The third gap of the optical superlattice −4 cos 2x + 8 cos 4x − 12 cos 8x

An atom on the infinite line has H = −d²/dx² + V with V = −4 cos 2x + 8 cos 4x − 12 cos 8x, of period π, in recoil units. Bound the gap between bands 3 and 4.

Bounds are rounded outwards (lower ones down, upper ones up). Percentages, and bounds on the gap for this V, come from the printed numbers.

V is even, so by Floquet theory gap n lies between the levels aₙ and bₙ that grow out of cos nx and sin nx. Here they are a₃ and b₃, of antiperiod π. Subdividing the period proves V ≥ v = −20.1, against −24 from the amplitudes alone.

a₃ is the second level among cos x, cos 3x, cos 5x, …, where
V cos x = −2 cos x + 2 cos 3x + 4 cos 5x − 6 cos 7x − 6 cos 9x
V cos 3x = 2 cos x − 8 cos 5x + 4 cos 7x − 6 cos 11x
V cos 5x = 4 cos x − 8 cos 3x − 2 cos 7x + 4 cos 9x − 6 cos 13x
Twice the mean of f(H − E)g, for f and g up to cos 5x, is the matrix

  [−1 − E, 2, 4]
  [2, 9 − E, −8]
  [4, −8, 25 − E]

At E = 7.04 its pivots in Gaussian elimination (exact in sign) are −8.04, 2.46 and −0.0172. As two are negative, min–max gives a₃ < 7.04. On the omitted waves H − E ≥ q² + v − E, where q ≥ 7 is the wave number. So the Schur complement is at least the matrix minus Σ uuᵀ/(q² + v − E), with u each wave's column of couplings. For the lower bound take E = 6.68:

omitted | u | denominator
cos 7x | (−6, 4, −2) | 49 − 20.1 − 6.68 = 22.22
cos 9x | (−6, 0, 4) | 81 − 20.1 − 6.68 = 54.22
cos 11x | (0, −6, 0) | 121 − 20.1 − 6.68 = 94.22
cos 13x | (0, 0, −6) | 169 − 20.1 − 6.68 = 142.22

The entries that change are
(1, 1): −7.68 − 36/22.22 − 36/54.22 ≈ −9.96412
(1, 2): 2 + 24/22.22 ≈ 3.08011
(1, 3): 4 − 12/22.22 + 24/54.22 ≈ 3.90259
(2, 2): 2.32 − 16/22.22 − 36/94.22 ≈ 1.21784
(2, 3): −8 + 8/22.22 ≈ −7.63996
(3, 3): 18.32 − 4/22.22 − 16/54.22 − 36/142.22 ≈ 17.59176

The pivots become −9.96, 2.17 and 0.0457. As only one is negative, a₃ ≥ 6.68.

b₃ is the second level among sin x, sin 3x, sin 5x, …, where
V sin x = 2 sin x − 6 sin 3x + 4 sin 5x + 6 sin 7x − 6 sin 9x
V sin 3x = −6 sin x + 4 sin 5x + 4 sin 7x − 6 sin 11x
V sin 5x = 4 sin x + 4 sin 3x − 2 sin 7x + 4 sin 9x − 6 sin 13x
Up to sin 5x the matrix is

  [3 − E, −6, 4]
  [−6, 9 − E, 4]
  [4, 4, 25 − E]

At E = 12.6 its pivots are −9.60, 0.150 and −0.933. As two are negative, b₃ < 12.6. For the lower bound take E = 12.12:

omitted | u | denominator
sin 7x | (6, 4, −2) | 49 − 20.1 − 12.12 = 16.78
sin 9x | (−6, 0, 4) | 81 − 20.1 − 12.12 = 48.78
sin 11x | (0, −6, 0) | 121 − 20.1 − 12.12 = 88.78
sin 13x | (0, 0, −6) | 169 − 20.1 − 12.12 = 136.78

The entries that change are
(1, 1): −9.12 − 36/16.78 − 36/48.78 ≈ −12.00342
(1, 2): −6 − 24/16.78 ≈ −7.43027
(1, 3): 4 + 12/16.78 + 24/48.78 ≈ 5.20714
(2, 2): −3.12 − 16/16.78 − 36/88.78 ≈ −4.47901
(2, 3): 4 + 8/16.78 ≈ 4.47676
(3, 3): 12.88 − 4/16.78 − 16/48.78 − 36/136.78 ≈ 12.05042

The pivots become −12.0, 0.120 and 1.26. As only one is negative, b₃ ≥ 12.12.

So 5.08 ≤ b₃ − a₃ ≤ 5.92. With other numbers of waves in each sector:

waves | a₃ | b₃ | uncertainty/gap | time
2 | [2.6, 9.4] | [4.8, 12.8] | 269% | 3 ms
3 | [6.68, 7.04] | [12.12, 12.60] | 15% | 3 ms
4 | [6.68, 7.03] | [12.12, 12.60] | 15% | 3 ms
5 | [6.68, 7.02] | [12.18, 12.47] | 11% | 3 ms
6 | [6.739, 6.764] | [12.2372, 12.2384] | 0.48% | 3 ms
7 | [6.74276, 6.74340] | [12.23732, 12.23814] | 0.027% | 3 ms
8 | [6.74278, 6.74306] | [12.23734, 12.23783] | 0.014% | 3 ms
9 | [6.74278, 6.74305] | [12.23736, 12.23760] | 0.0093% | 3 ms
10 | [6.742802, 6.742814] | [12.23737672, 12.23737705] | 0.00022% | 3 ms

The gap therefore lies in [5.49456272, 5.49457505].

Perturbatively, a₃ − b₃ is about twice the amplitude for scattering from wave number −3 to 3. Keeping only forward steps:
−3 → −1 → 1 → 3: (−2)×(−2)×(−2)/(8×8) ≈ −0.125
−3 → −1 → 3: (−2)×4/8 ≈ −1.00
−3 → 1 → 3: 4×(−2)/8 ≈ −1.00
Twice their sum is about −4.25, which is 0.773 times the true value.

Changing one amplitude:

amplitude of cos 8x | a₃ − b₃
12 | [0.0999, 0.1000]
0 | [−2.48, −2.47]
−6 | [−4.15, −4.14]
−12 | [−5.50, −5.49]
−24 | [−6.90, −6.89]
−36 | [−7.41, −7.40]

The change of sign proves that gap 3 closes for some amplitude between 0 and 12.